A quadrilateral in the magnetic field B = 5

The vertices are (0, 0), (3, 0), (1, 2) and (0, 1). Bound the lowest eigenvalue λ₁ of the continuum (−i∇ − A)², with curl A = B and hard walls.

Bounds, including that on |A|, are rounded outwards (lower ones down, upper ones up). Percentages come from the printed bounds.

The flux is 5×3.5/2π = 2.79 quanta. Take A = B(−0.6y + 0.5, 0.4x − 0.6).

corner | A/B | squared
(0, 0) | (0.5, −0.6) | 0.61
(3, 0) | (0.5, 0.6) | 0.61
(1, 2) | (−0.7, −0.2) | 0.53
(0, 1) | (−0.1, −0.6) | 0.37

So |A| ≤ 0.782B, and by the triangle inequality no √λₙ moves faster than 0.782 per unit of B. If the bound so carried for level n exceeds Ritz value n − 1, Lehmann–Goerisch restores tight lower bounds below n. Each step thus spends at least one level. At B = 0, where Lehmann–Goerisch starts the chain from Liu's bound on a higher level, 6.3770 ≤ λ₁ ≤ 6.3771. Each row carries one bound to the next field, checks it against the Ritz value below it, and encloses λ₁ there.

at the old B | new B | carried bound | Ritz | λ₁
λ₂₃ ≥ 102.8 | 0.05 | (√102.8 − 0.0391)² ≥ 102.0 | λ₂₂ ≤ 98.73 | 6.377 to 6.378
λ₂₁ ≥ 96.05 | 0.15 | (√96.05 − 0.0782)² ≥ 94.52 | λ₂₀ ≤ 92.48 | 6.378 to 6.379
λ₂₀ ≥ 91.64 | 0.2 | (√91.64 − 0.0391)² ≥ 90.89 | λ₁₉ ≤ 88.59 | 6.379 to 6.380
λ₁₉ ≥ 87.80 | 0.5 | (√87.80 − 0.2346)² ≥ 83.45 | λ₁₈ ≤ 82.07 | 6.389 to 6.390
λ₁₈ ≥ 81.49 | 0.65 | (√81.49 − 0.1173)² ≥ 79.38 | λ₁₇ ≤ 77.72 | 6.397 to 6.398
λ₁₇ ≥ 77.20 | 0.7 | (√77.20 − 0.0391)² ≥ 76.51 | λ₁₆ ≤ 75.30 | 6.401 to 6.402
λ₁₆ ≥ 74.79 | 0.95 | (√74.79 − 0.1955)² ≥ 71.44 | λ₁₅ ≤ 70.81 | 6.421 to 6.422
λ₁₅ ≥ 70.22 | 1.15 | (√70.22 − 0.1564)² ≥ 67.62 | λ₁₄ ≤ 66.71 | 6.442 to 6.443
λ₁₄ ≥ 66.39 | 1.3 | (√66.39 − 0.1173)² ≥ 64.49 | λ₁₃ ≤ 63.67 | 6.460 to 6.461
λ₁₃ ≥ 63.43 | 1.75 | (√63.43 − 0.3519)² ≥ 57.94 | λ₁₂ ≤ 57.51 | 6.527 to 6.528
λ₁₂ ≥ 57.16 | 2 | (√57.16 − 0.1955)² ≥ 54.24 | λ₁₁ ≤ 53.67 | 6.573 to 6.574
λ₁₁ ≥ 53.47 | 2.4 | (√53.47 − 0.3128)² ≥ 48.99 | λ₁₀ ≤ 48.64 | 6.659 to 6.660
λ₁₀ ≥ 48.44 | 2.5 | (√48.44 − 0.0782)² ≥ 47.35 | λ₉ ≤ 46.72 | 6.683 to 6.684
λ₉ ≥ 46.61 | 3.05 | (√46.61 − 0.4301)² ≥ 40.92 | λ₈ ≤ 40.53 | 6.831 to 6.832
λ₈ ≥ 40.43 | 3.5 | (√40.43 − 0.3519)² ≥ 36.07 | λ₇ ≤ 35.63 | 6.973 to 6.974
λ₇ ≥ 35.56 | 3.7 | (√35.56 − 0.1564)² ≥ 33.71 | λ₆ ≤ 33.38 | 7.042 to 7.043
λ₆ ≥ 33.35 | 4.55 | (√33.35 − 0.6647)² ≥ 26.11 | λ₅ ≤ 25.91 | 7.375 to 7.376
λ₅ ≥ 25.87 | 4.75 | (√25.87 − 0.1564)² ≥ 24.30 | λ₄ ≤ 23.82 | 7.462 to 7.463
λ₄ ≥ 23.80 | 5 | (√23.80 − 0.1955)² ≥ 21.93 | λ₃ ≤ 17.83 | 7.57665 to 7.57670

After 19 steps with 521 quintic functions (3.6 s), 7.57665 ≤ λ₁ ≤ 7.57670, a width of 0.0042% of the magnetic shift, which is about 7.57670 − 6.3770 = 1.1997. Also 12.32 ≤ λ₂ ≤ 12.33 and 17.81 ≤ λ₃ ≤ 17.83. The Landau bound λ₁ ≥ B reaches 66% of λ₁, and the diamagnetic bound, which is the field-free 6.3770, reaches 84%. Uncertified, the field-free state has the position covariance C ≈ [0.133, −0.0091; −0.0091, 0.0881], so its shift B² det C/tr C ≈ 1.32 in the best linear gauge is 1.10 times the true one.